Temple and Lehmann bounds for the attractive Hellmann potential in the s wave

In the continuum in three dimensions, H = −½∇² + V(r) in atomic units, with V(r) = −(1 + 10e^(−r))/r. Bound the lowest level E with ℓ = 0, using N-term polynomials in r times r e^(−10r) or in r² times r e^(−35r²) as reduced radial functions. Errors are relative to the binding energy.

Bounds are rounded outwards (lower ones down, upper ones up), and Temple's parameter ρ is rounded down. Errors and the gap come from the printed numbers.

Temple's bound, E ≥ ⟨H⟩ − σ²/(ρ − ⟨H⟩) with σ² = ⟨H²⟩ − ⟨H⟩², follows from (H − E)(H − ρ) ≥ 0. It needs a ρ above ⟨H⟩ and no higher than the rest of this sector's spectrum. Interval arithmetic shows V ≥ −11/r. That Coulomb potential, a constant plus ½[−b/r] with b = 22, adds ½[−b²/(2n + 2)²] to that constant for n nodes. It therefore has its second level at ½[−(22/4)²] ≈ −15.13, so take ρ = −16. For reference, node counting gives −51.1447146 < E < −51.1447145. The tables give the N-term Ritz upper bound, that state's variance and Temple bound, and Lehmann's lower bound. Brackets give errors from the middle of the node count's interval.

For u = r e^(−10r), Hu/u = 9/r − 50 − 10e^(−r)/r. ⟨1/r⟩ = 10 and ⟨e^(−r)/r⟩ = 4000/441 ≈ 9.070295, so ⟨H⟩ ≈ −50.70295. The square is 81/r² − 900/r + 2500 − 180e^(−r)/r² + 1000e^(−r)/r + 100e^(−2r)/r², so ⟨H²⟩ ≈ 16200.00 − 9000.00 + 2500.00 − 34285.71 + 9070.29 + 18181.82 ≈ 2666.40 and σ² ≈ 95.61. Temple subtracts 95.61/34.70 ≈ 2.755.
With u normalized and ru added, the matrices of 1, H and H² are S ≈ [[1, 0.15], [0.15, 0.03]], H ≈ [[−50.7029, −7.13838], [−7.13838, −0.884054]] and G ≈ [[2666.4, 440.363], [440.363, 122.684]]. From the unrounded entries, Ritz's equation is λ² + 35.150580λ − 817.63766 ≈ 0. Lehmann's bound, the best Temple bound in the span, is the root below ρ of det(G − ρH − λ(H − ρS)), here λ² − 169.07830λ − 11266.918 ≈ 0.
N | Ritz | its σ² | its Temple bound | Lehmann
1 | −50.70 (0.87%) | 95.6 | −53.5 (4.6%) | −53.5 (4.6%)
2 | −51.1390 (0.011%) | 2.71 | −51.217 (0.14%) | −51.159 (0.028%)
3 | −51.144647 (0.00013%) | 0.0494 | −51.1461 (0.0027%) | −51.14492 (0.00040%)
4 | −51.14471369 (1.7×10⁻⁶%) | 0.000885 | −51.144739 (0.000048%) | −51.1447178 (6.4×10⁻⁶%)
At N = 4, the Ritz state's innermost 1% of probability carries 82% of σ², and its outermost 1% carries 3%. The node count's ρ = −7.5 would take Lehmann's bound to −51.14471548 (1.8×10⁻⁶%).

For u = r e^(−35r²), Hu/u = −1/r + 105 − 2450r² − 10e^(−r)/r. ⟨1/r⟩ = 2√70/√π ≈ 9.440697, ⟨r²⟩ = 3/140 ≈ 0.02142857 and ⟨e^(−r)/r⟩ ≈ 8.504714, so ⟨H⟩ ≈ −41.9878. The square is 1/r² − 210/r + 11025 + 4900r − 514500r² + 6002500r⁴ + 20e^(−r)/r² − 2100e^(−r)/r + 49000r e^(−r) + 100e^(−2r)/r², so ⟨H²⟩ ≈ 140.00 − 1982.55 + 11025.00 + 660.85 − 11025.00 + 4593.75 + 2620.75 − 17859.90 + 5646.97 + 12295.21 ≈ 6115.1 and σ² ≈ 4352.1. Temple subtracts 4352.1/25.988 ≈ 167.5.
Adding r²u gives S ≈ [[1, 0.0214286], [0.0214286, 0.000765306]], H ≈ [[−41.9878, −0.912309], [−0.912309, −0.00603514]] and G ≈ [[6115.08, 69.39], [69.39, 2.96902]]. From the unrounded entries, Ritz's equation is λ² − 3.03895λ − 1891.09 ≈ 0. Lehmann's is λ² + 44.3866λ − 26013.0 ≈ 0.
N | Ritz | its σ² | its Temple bound | Lehmann
1 | −41.9 (18%) | 4350 | −210 (311%) | −210 (311%)
2 | −41.9 (18%) | 4290 | −208 (307%) | −185 (262%)
3 | −47.2 (7.7%) | 4060 | −178 (248%) | −136.0 (166%)
4 | −47.4 (7.3%) | 4230 | −183 (258%) | −131.9 (158%)
6 | −48.88 (4.4%) | 4210 | −177 (246%) | −116.3 (127%)
8 | −49.55 (3.1%) | 4140 | −173 (238%) | −108.9 (113%)
At N = 8 (1.1 s), the Ritz state's innermost 1% of probability carries 82% of σ², and its outermost 1% carries 1%.

With ρ = −16, the tables give at best −51.1447178 ≤ E ≤ −51.14471369, a gap of 8.0×10⁻⁶%.